Which occupied and virtual blocks of T1 and T2 matter: 10 electrons in 8 orbitals of dichlorocarbene with its Cl1–C and C–Cl3 bonds stretched to 2.75 Å

Dichlorocarbene (CCl₂, SMILES Cl[C]Cl, with its heavy atoms numbered from the left), with its Cl1–C and C–Cl3 bonds stretched from 1.67 to 2.75 Å. We keep 10 electrons in 8 localized RHF/cc-pVDZ orbitals, and freeze the other 30. Filled in the mean field: 1 = s(C), 2 = p(Cl1), 3 = p(Cl3), 4 = σ(Cl1–C), 5 = σ(C–Cl3). Empty: 6 = σ*(Cl1–C), 7 = σ*(C–Cl3), 8 = p(C).

H = Σ h_pq E_pq + ½ Σ (pq|rs)(E_pq E_rs − δ_qr E_ps), where E_pq = a_p†a_q + b_p†b_q, and a and b annihilate up and down electrons. Our bounds are for this finite model, defined by these rounded integrals, with h_pq = h_qp, (pq|rs) = (qp|rs) = (rs|pq) and all others zero. Repulsion integrals under 5 were replaced by their mean field. All energies are in millihartree.
h11 = −3467, h22 = −2582, h33 = −2582, h44 = −2908, h55 = −2908, h66 = −2970, h77 = −2970, h88 = −3127, h14 = −104, h15 = −104, h16 = 90, h17 = −90, h23 = −1, h28 = −49, h38 = −49, h45 = 1, h46 = 236, h57 = −236, h67 = 1
(11|11) = 615, (11|22) = 184, (11|33) = 184, (11|44) = 330, (11|55) = 330, (11|66) = 452, (11|77) = 452, (11|88) = 582, (22|22) = 523, (22|33) = 114, (22|44) = 367, (22|55) = 142, (22|66) = 301, (22|77) = 161, (22|88) = 187, (33|33) = 523, (33|44) = 142, (33|55) = 367, (33|66) = 161, (33|77) = 301, (33|88) = 187, (44|44) = 402, (44|55) = 211, (44|66) = 382, (44|77) = 262, (44|88) = 320, (55|55) = 402, (55|66) = 262, (55|77) = 382, (55|88) = 320, (66|66) = 436, (66|77) = 343, (66|88) = 429, (77|77) = 436, (77|88) = 429, (88|88) = 604
(14|14) = 37, (15|15) = 37, (16|16) = 77, (17|17) = 77, (18|18) = 119, (24|24) = 19, (26|26) = 12, (35|35) = 19, (37|37) = 12, (46|46) = 153, (47|47) = 7, (48|48) = 10, (56|56) = 7, (57|57) = 153, (58|58) = 10, (67|67) = 15, (68|68) = 21, (78|78) = 21
(11|14) = −10, (11|15) = −10, (11|16) = 17, (11|17) = −17, (11|28) = 25, (11|38) = 25, (11|46) = −174, (11|57) = 174, (11|67) = 6, (22|14) = 12, (22|16) = −26, (22|17) = −5, (22|28) = −26, (22|38) = 5, (22|46) = 128, (22|57) = 31, (33|15) = 12, (33|16) = 5, (33|17) = 26, (33|28) = 5, (33|38) = −26, (33|46) = −31, (33|57) = −128, (44|14) = 23, (44|16) = −33, (44|38) = 12, (44|46) = 29, (44|57) = 78, (55|15) = 23, (55|17) = 33, (55|28) = 12, (55|46) = −78, (55|57) = −29, (66|14) = 13, (66|16) = −20, (66|28) = 7, (66|38) = 17, (66|46) = −63, (66|57) = 118, (77|15) = 13, (77|17) = 20, (77|28) = 17, (77|38) = 7, (77|46) = −118, (77|57) = 63, (88|28) = 26, (88|38) = 26, (88|46) = −157, (88|57) = 157
(12|18) = 7, (13|18) = 7, (14|16) = −53, (15|17) = 53, (16|46) = −5, (16|67) = 5, (17|57) = −5, (17|67) = −5, (18|68) = −8, (18|78) = 8, (24|26) = 14, (28|46) = −20, (28|57) = 8, (35|37) = −14, (38|46) = −8, (38|57) = 20, (45|47) = 5, (45|56) = −5, (45|67) = −7, (46|57) = −56, (47|56) = −7, (47|67) = −10, (48|68) = −15, (56|67) = 10, (58|78) = 15

We want the energy E of the lowest singlet to within 7, using only some blocks of the three-index conditions. A block takes each factor from one class of the mean field's orbitals: occupied (o), {1,2,3,4,5}; virtual (v), {6,7,8}. The variational 2-RDM (two-electron reduced density matrix) lower bound, or bootstrap, is a semidefinite program. Its unknowns are the one- and two-body moments (expectation values), and it minimizes ⟨H⟩ under conditions that the true state meets. The moments that it finds, the minimizer, need not be those of any state. They can be taken real, and averaged over spin rotations and the changes of orbitals' signs that leave H unchanged. We start with the sum rules ⟨N⟩ = 10, ⟨E_pq N⟩ = 10⟨E_pq⟩ and ⟨S²⟩ = 0, and with ⟨O†O⟩ ≥ 0 for every O that removes two electrons (the P condition), adds two (Q) or moves one (G). At each step we try further conditions, shortlist them, and from that list keep the cheapest that meets the target, or else the cheapest that gains at least nine tenths as much as the best. A new block can be a matrix of its own, or share one with other blocks, which adds the entries between them. If it joins the last matrix that we kept, we count only the rise in cost.

For orbital 1, say, α1 = a1†a1, β1 = b1†b1, α1′ = 1 − α1, n1 = E11, S1 is its spin, and z1 and d1 project on zero and double occupation. A configuration lists the number of electrons in each orbital. The upper bound comes from a truncated configuration-interaction (CI) trial state, here multireference CISD (up to two electrons moved from 22222000, 22202200 or 22220020), at −17331.39. Its main configurations, with their weights rounded down, are 22222000 68.6%, 22202200 10.2%, 22220020 10.2%, 22211110 2.0%, 02222002 1.6%, 22200220 1.2%. We build several such states with the help of full CI, which is affordable here, and pick one with a small error. Full CI also guides the search, by showing how much is left to gain. Numbers are computed in floating point unless they are called proved. Proved bounds are rounded outwards. Unproved energies and gains can be off by 1 in their last digit, as we round them so that they add up. Working uses the printed numbers, an expectation value given without working uses the unrounded moments, and a 0 may be a small number rounded.

Step 1. P, Q and G give −17357.21, which leaves a gap of 25.82. We show a few of the moments, rounded, in units of 10⁻⁴. We mostly pick ones that differ a lot from the trial state's, or that a test below depends on.
moment | meaning | trial state | minimizer
n8 | electrons in p(C) | 697 | 3366
z1 | s(C) empty | 262 | 508
S2·S8 | spin correlation of p(Cl1) and p(C) | −101 | −922
S4·S5 | spin correlation of σ(Cl1–C) and σ(C–Cl3) | −150 | −386
E64 | an electron from σ(Cl1–C) to σ*(Cl1–C) | −333 | 1071
E76 | an electron from σ*(Cl1–C) to σ*(C–Cl3) | −271 | −395
E61E14 | electrons from s(C) to σ*(Cl1–C) and from σ(Cl1–C) to s(C) | 35 | 374
Against the trial state, the minimizer changes the terms of H that move no electrons by +109.4. Among the others, it saves most on moving an electron from σ(Cl1–C) to σ*(Cl1–C) (−66.7), then an electron from σ(C–Cl3) to σ*(C–Cl3) (−66.7).
With K = n6 + n7 + n8 electrons excited, ⟨K(K − 1)⟩/⟨K⟩ would be 1 for double excitations alone. It is 1.24 in the trial state and 1.65 in the minimizer, whose excitations come in larger bunches.

To find the numbered tests, we scan thousands of simple three-index inequalities at the minimizer, and pick a few that it breaks, favouring short ones with a large estimated gain.

Erdahl's T2 condition is ⟨O†O + OO†⟩ ≥ 0 for any sum O of products of a creator followed by two annihilators. The three-body terms cancel.
(1) This tests the amplitude for moving an electron from s(C) to σ*(Cl1–C) with the T2 operators u = b1†a1a4, v = b1†a1a6 and w = b6†a1a6, writing (u,v) for ⟨u†v + vu†⟩.
(u,u) = ⟨α1β1′α4 + α1′β1α4′⟩ = ⟨β1′ − α1′β1′ + α1′α4′ − β1′α4′⟩ = 619 − 508 + 193 − 244 = 60
(v,v) = ⟨α1β1′α6 + α1′β1α6′⟩ = ⟨α1′ − α1′β1′ − α1′α6 + β1′α6⟩ = 619 − 508 − 424 + 432 = 119
(w,w) = ⟨α1α6β6′ + α1′α6′β6⟩ = ⟨α6 − α1′α6 + α1′β6 − α6β6⟩ = 1705 − 424 + 432 − 1397 = 316
(u,v) = ⟨−a6†a4α1′ + a6†a4β1′⟩ = −98 + 10 = −88
(u,w) = ⟨−a4†b6†b1a6⟩ = 65
(v,w) = ⟨b6†b1α1′ − b6†b1α6⟩ = 82 − (−149) = 231
For O = 2u + 2v − w, (O,O) = 4(60) + 4(119) + 316 + 8(−88) − 4(65) − 4(231) = −856, which is impossible. The trial state gives 344.

T1 is like T2, but for products of three annihilators.
(2) This tests the amplitude for moving an electron from σ*(Cl1–C) to σ*(C–Cl3) with the T1 operators u = a4a5a6 and v = a4a5a7.
(u,u) = ⟨α4α5α6 + α4′α5′α6′⟩ = ⟨α6 + α4′α5′ − α4′α6 − α5′α6⟩ = 1705 + 75 − 1476 − 225 = 79
(v,v) = ⟨α4α5α7 + α4′α5′α7′⟩ = ⟨α7 + α4′α5′ − α4′α7 − α5′α7⟩ = 1705 + 75 − 225 − 1476 = 79
(u,v) = ⟨a7†a6 − a7†a6α4′ − a7†a6α5′⟩ = −197 − 6 − 6 = −209
For O = u + v, (O,O) = 79 + 79 + 2(−209) = −260, which is impossible. The trial state gives 78.

A condition's cost is its number of Lagrange multipliers: one for an equation or inequality, and r(r + 1)/2 for each spin block with r rows, which makes 6304 for P, Q and G. Its least eigenvalue is that of its matrix at the current minimizer, in the moments' units, with a row for each distinct product of operators. Its gain is the rise in the bound when we add it and solve again.
condition | cost | least eigenvalue | gain
T1 on ooo | 875 | 6159 | 0.00
T1 on oov | 3315 | −191 | 0.42
T1 on ovv | 1155 | −140 | 0.27
T1 on vvv | 37 | 5871 | 0.00
T2 on o†oo | 9150 | −27 | 0.13
T2 on o†ov | 14175 | −111 | 0.86
T2 on o†vv | 1155 | 5838 | 0.00
T2 on v†oo | 3315 | 5917 | 0.00
T2 on v†ov | 5130 | −271 | 0.53
T2 on v†vv | 423 | 33 | 0.00
We keep T2 on o†ov, and the gap falls to 24.96.

Step 2. The unit is now 10⁻³.
moment | meaning | trial state | minimizer
n8 | electrons in p(C) | 70 | 326
z1 | s(C) empty | 26 | 50
S2·S8 | spin correlation of p(Cl1) and p(C) | −10 | −91
E64 | an electron from σ(Cl1–C) to σ*(Cl1–C) | −33 | 104
E71E15 | electrons from s(C) to σ*(C–Cl3) and from σ(C–Cl3) to s(C) | −3 | −37
⟨K(K − 1)⟩/⟨K⟩ is 1.60, against 1.24 in the trial state.

(3) This tests the amplitude for moving an electron from s(C) to σ*(C–Cl3) with the T2 operators u = b1†a1a7, v = b1†a1a5 and w = b7†a1a7.
(u,u) = ⟨α1β1′α7 + α1′β1α7′⟩ = ⟨α1′ − α1′β1′ − α1′α7 + β1′α7⟩ = 62 − 50 − 42 + 42 = 12
(v,v) = ⟨α1β1′α5 + α1′β1α5′⟩ = ⟨β1′ − α1′β1′ + α1′α5′ − β1′α5′⟩ = 62 − 50 + 20 − 24 = 8
(w,w) = ⟨α1α7β7′ + α1′α7′β7⟩ = ⟨α7 − α1′α7 + α1′β7 − α7β7⟩ = 171 − 42 + 42 − 141 = 30
(u,v) = ⟨−a7†a5α1′ + a7†a5β1′⟩ = −(−9) + 1 = 10
(u,w) = ⟨b7†b1α1′ − b7†b1α7⟩ = −9 − 15 = −24
(v,w) = ⟨−a5†b7†b1a7⟩ = 6
For O = 5u − 4v + 3w, (O,O) = 25(12) + 16(8) + 9(30) − 40(10) + 30(−24) − 24(6) = −566, which is impossible. The trial state gives 224.

From here on we list a block on its own only if its least eigenvalue is negative, and among the six lowest for single blocks. We try only a few shared matrices: up to five that add a block to the last matrix that we kept and, from step 3, up to two that pair new blocks of the other type, T1 or T2. Where there are more to choose from, we compare their least eigenvalues, and favour low ones. We solve with 14 conditions, and list 8.
condition | cost | least eigenvalue | gain
T1 on oov | 3315 | −17 | 0.36
T1 on ovv | 1155 | −6.5 | 0.10
T2 on v†ov | 5130 | −26 | 0.52
T2 on o†ov and o†oo in one matrix | 31650 | −24 | 5.52
T2 on o†ov and o†vv in one matrix | 9030 | −6.6 | 0.74
T2 on o†ov and v†oo in one matrix | 16815 | −8.9 | 0.77
T2 on o†ov and v†ov in one matrix | 22005 | −30 | 4.43
T2 on o†ov and v†vv in one matrix | 5148 | −28 | 0.90
We keep T2 on o†ov and o†oo in one matrix, and the gap falls to 19.44.

Step 3.
moment | meaning | trial state | minimizer
d6 | σ*(Cl1–C) doubly occupied | 129 | 137
n8 | electrons in p(C) | 70 | 296
S2·S8 | spin correlation of p(Cl1) and p(C) | −10 | −85
S4·S6 | spin correlation of σ(Cl1–C) and σ*(Cl1–C) | −6 | −37
E64 | an electron from σ(Cl1–C) to σ*(Cl1–C) | −33 | 93
⟨K(K − 1)⟩/⟨K⟩ is 1.50, against 1.24 in the trial state.

(4) This tests the amplitude for moving two electrons from σ(C–Cl3) and σ*(Cl1–C) to σ(Cl1–C) and σ*(C–Cl3) with the T2 operators u = b6†a4a6, v = b3†a3a6 and w = b7†a5a6.
(u,u) = ⟨α4α6β6′ + α4′α6′β6⟩ = ⟨α6 − α4′α6 + α4′β6 − α6β6⟩ = 167 − 145 + 120 − 137 = 5
(v,v) = ⟨α3β3′α6 + α3′β3α6′⟩ = ⟨α3′ − α3′β3′ − α3′α6 + β3′α6⟩ = 64 − 1 − 12 + 10 = 61
(w,w) = ⟨α5α6β7′ + α5′α6′β7⟩ = ⟨α6 − α5′α6 + α5′β7 − α6β7⟩ = 167 − 23 + 120 − 38 = 226
(u,v) = ⟨−a3†b6†b3a4⟩ = 15
(u,w) = ⟨−a4†b7†b6a5⟩ = −53
(v,w) = ⟨−a3†b7†b3a5⟩ = 0
For O = 4u − v + w, (O,O) = 16(5) + 61 + 226 − 8(15) + 8(−53) − 2(0) = −177, which is impossible. The trial state gives 39.

We solve with 14 conditions, and list 9.
condition | cost | least eigenvalue | gain
T1 on oov | 3315 | −7.7 | 0.17
T1 on ovv | 1155 | −5.5 | 0.05
T2 on v†ov | 5130 | −16 | 0.31
T2 on o†ov, o†oo and o†vv in one matrix | 15405 | −8.1 | 1.46
T2 on o†ov, o†oo and v†oo in one matrix | 27690 | −8.0 | 1.88
T2 on o†ov, o†oo and v†ov in one matrix | 35505 | −25 | 3.12
T2 on o†ov, o†oo and v†vv in one matrix | 8973 | −23 | 1.51
T1 on oov and ovv in one matrix | 8295 | −15 | 0.81
T1 on oov and vvv in one matrix | 3982 | −15 | 0.50
We keep T2 on o†ov, o†oo and v†ov in one matrix, and the gap falls to 16.32.

Step 4. The unit is now 10⁻⁴.
moment | meaning | trial state | minimizer
n8 | electrons in p(C) | 697 | 2708
S2·S8 | spin correlation of p(Cl1) and p(C) | −101 | −795
S3·S8 | spin correlation of p(Cl3) and p(C) | −101 | −795
E64 | an electron from σ(Cl1–C) to σ*(Cl1–C) | −333 | 845
E75 | an electron from σ(C–Cl3) to σ*(C–Cl3) | 333 | −845
Against the trial state, the minimizer changes the terms of H that move no electrons by +83.9. Among the others, it saves most on moving an electron from σ(Cl1–C) to σ*(Cl1–C) (−53.8), then an electron from σ(C–Cl3) to σ*(C–Cl3) (−53.8).

We solve with 12 conditions, and list 5.
condition | cost | least eigenvalue | gain
T2 on o†ov, o†oo, v†ov and o†vv in one matrix | 20130 | −216 | 2.92
T2 on o†ov, o†oo, v†ov and v†oo in one matrix | 35790 | −104 | 2.56
T2 on o†ov, o†oo, v†ov and v†vv in one matrix | 11808 | −78 | 0.70
T1 on ooo and ovv in one matrix | 3980 | −80 | 0.06
T1 on oov and vvv in one matrix | 3982 | −38 | 0.05
We keep T2 on o†ov, o†oo, v†ov and o†vv in one matrix, and the gap falls to 13.40.

Step 5.
moment | meaning | trial state | minimizer
n8 | electrons in p(C) | 697 | 2693
S2·S8 | spin correlation of p(Cl1) and p(C) | −101 | −786
S3·S8 | spin correlation of p(Cl3) and p(C) | −101 | −786
E64 | an electron from σ(Cl1–C) to σ*(Cl1–C) | −333 | 842
E75 | an electron from σ(C–Cl3) to σ*(C–Cl3) | 333 | −842

We solve with 10 conditions, and list 4.
condition | cost | least eigenvalue | gain
T2 on o†ov, o†oo, v†ov, o†vv and v†oo in one matrix | 39615 | −67 | 2.38
T2 on o†ov, o†oo, v†ov, o†vv and v†vv in one matrix | 13158 | −86 | 2.45
T1 on oov and ovv in one matrix | 8295 | −20 | 0.00
T1 on ooo and ovv in one matrix | 3980 | −14 | 0.00
We keep T2 on o†ov, o†oo, v†ov, o†vv and v†vv in one matrix, and the gap falls to 10.95.

Step 6.
moment | meaning | trial state | minimizer
n8 | electrons in p(C) | 697 | 2478
S2·S8 | spin correlation of p(Cl1) and p(C) | −101 | −696
S3·S8 | spin correlation of p(Cl3) and p(C) | −101 | −696
E64 | an electron from σ(Cl1–C) to σ*(Cl1–C) | −333 | 693
E75 | an electron from σ(C–Cl3) to σ*(C–Cl3) | 333 | −693

We solve with 8 conditions, and list 3.
condition | cost | least eigenvalue | gain
T2 on o†ov, o†oo, v†ov, o†vv, v†vv and v†oo in one matrix | 41910 | −50 | 2.74
T1 on ooo and ovv in one matrix | 3980 | 21 | 0.00
T1 on oov and ovv in one matrix | 8295 | 30 | 0.00
We keep T2 on o†ov, o†oo, v†ov, o†vv, v†vv and v†oo in one matrix, and the gap falls to 8.21.

In one more step we solve with 6 conditions, but find none that narrows the gap, so we stop.

T2′ extends T2 by letting each of its two squares add its own single annihilators, on any of the same orbitals, to O.
These six additions cost 156528, and fall short of the target. For comparison, P, Q and G would leave 21.58 with all of T1 at a cost of 15792, or 8.21 with all of T2′ at a cost of 164856.

For the conditions that we kept, the Lagrange multipliers write H as a constant plus terms with nonnegative expectation values (a sum-of-squares certificate, too long to print). Rounding them and the trial state, checking in exact arithmetic and rounding the result outwards proves −17339.60 ≤ E ≤ −17331.39.
Evaluating the certificate in the trial state shows where the remaining gap is, rounded so as to add up: 0.13 in P, 0.92 in Q, 0.79 in G and 6.37 in T2 on o†ov, o†oo, v†ov, o†vv, v†vv and v†oo in one matrix. Full CI gives −17336.34, so 4.95 of the gap is the trial state's own error.